Ground state of 29 particles with the inverse-cube repulsion 1/r³ in a hard-walled ball

29 identical classical particles are confined to the ball ρ ≤ 1 in 3 dimensions. Each of the 406 pairs adds v = 1/r³, with r the straight-line distance. Enclose the lowest energy E₀ over all configurations.

Bounds are rounded outwards (lower ones down, upper ones up). Gaps come from the printed bounds.

The tangent in r² at r = 1.44 gives v ≥ 0.83724 − 0.24226r² (rounded outwards). All points lie in a ball of squared radius 1, so Σ_pairs r² ≤ 841, and E₀ ≥ 136.

The best of 600 numerical descents (point group T), with its particles grouped by ρ, and with distances and energies from the unrounded positions:
particles | ρ | nearest r | Σv within
1 | 0 | 1 | 0
28 | 1 | 0.65 to 0.68 | 321.91
Pairs between rows add 28.00. The total, verified and rounded up, gives E₀ ≤ 350.0.

Let K(x, x′) = Σ_m K_m(ρ, ρ′) P_m(cos γ), with Legendre polynomials of the angle γ at the centre. If each K_m is a positive semidefinite form in a few functions of ρ, then Σ_ij K, with i = j included, is a sum of squares. Subtracting it and sharing the one-body terms among the pairs gives E₀ ≥ 406 min [v − 2K(x, x′) + W(x) + W(x′)] with W = −K(x, x)/28. With functions adapted to the trial configuration above, a semidefinite program picks K at sampled positions, and the minimum is then bounded rigorously on small cells that cover all positions. Its dual, the relaxed optimum, is a pair distribution that no configuration need have. The table gives its (uncertified) particle count and mean ρ in zones cut midway between the rows above. Gaps are relative to 29a|v′(a)| = 315, with a = 0.651 the median nearest distance.
functions for m = 0, 1, … | relaxed optimum | lower bound | gap | seconds
3 1 1 1 | 0.01 at 0.24, 28.99 at 1 | 249 | 32% | 6.0
4 2 2 2 1 1 | 0.01 at 0.19, 28.99 at 1 | 319.4 | 9.7% | 6.2
5 3 3 2 2 1 1 1 | 0.99 at 0.01, 28.01 at 1 | 344.9 | 1.6% | 6.9
6 4 3 3 3 2 2 1 1 1 1 | 1 at ≈0, 28 at 1 | 346.7 | 1.0% | 7.6
6 5 4 4 3 3 3 2 2 2 2 1 1 | 1 at ≈0, 28 at 1 | 347.0 | 0.95% | 7.1

A harmonic costs nothing on a thin shell where its own sum vanishes. On the trial's largest row, the unrounded angles give Σ_ij P_m(cos γ) = 0, 0, 0.01, 0.15, 0, 0.69, 0.22, 0.08, 122.52, 85.85, 13.35, 9.02 for m = 1 to 12. Of the best kernel's gap of 3.0 (with shares from unrounded values), 19% is the trial's Σ_ij K, led by m = 6 (9%) and m = 4 (6%). Passing from sampled positions to whole cells loses 5%, and the rest is pairs above the minimum.

The number n of particles with ρ < 0.5 is 1 in the trial and 1 in the best kernel's relaxed optimum. Once n is fixed, pairs with two, one or no particles there can have separate minima. For n = 1 a new kernel gives 28 × 0.8497 + 378 × 0.8544 ≥ 346.7. One more kernel is made for n = 0 and one for n = 2 to 29 together (20 s in all), and each n takes the best bound from any kernel, the earlier ones included:
n | E, at least
0 | 349.7
1 | 347.0
2 | 353.2
3 | 360.9
4 to 29 | 369.4
Bounds above 350.0 rule out all but n = 0 and 1 for a ground state. In all, 347.0 ≤ E₀ ≤ 350.0, a gap of 0.95% against the tangent's 68%.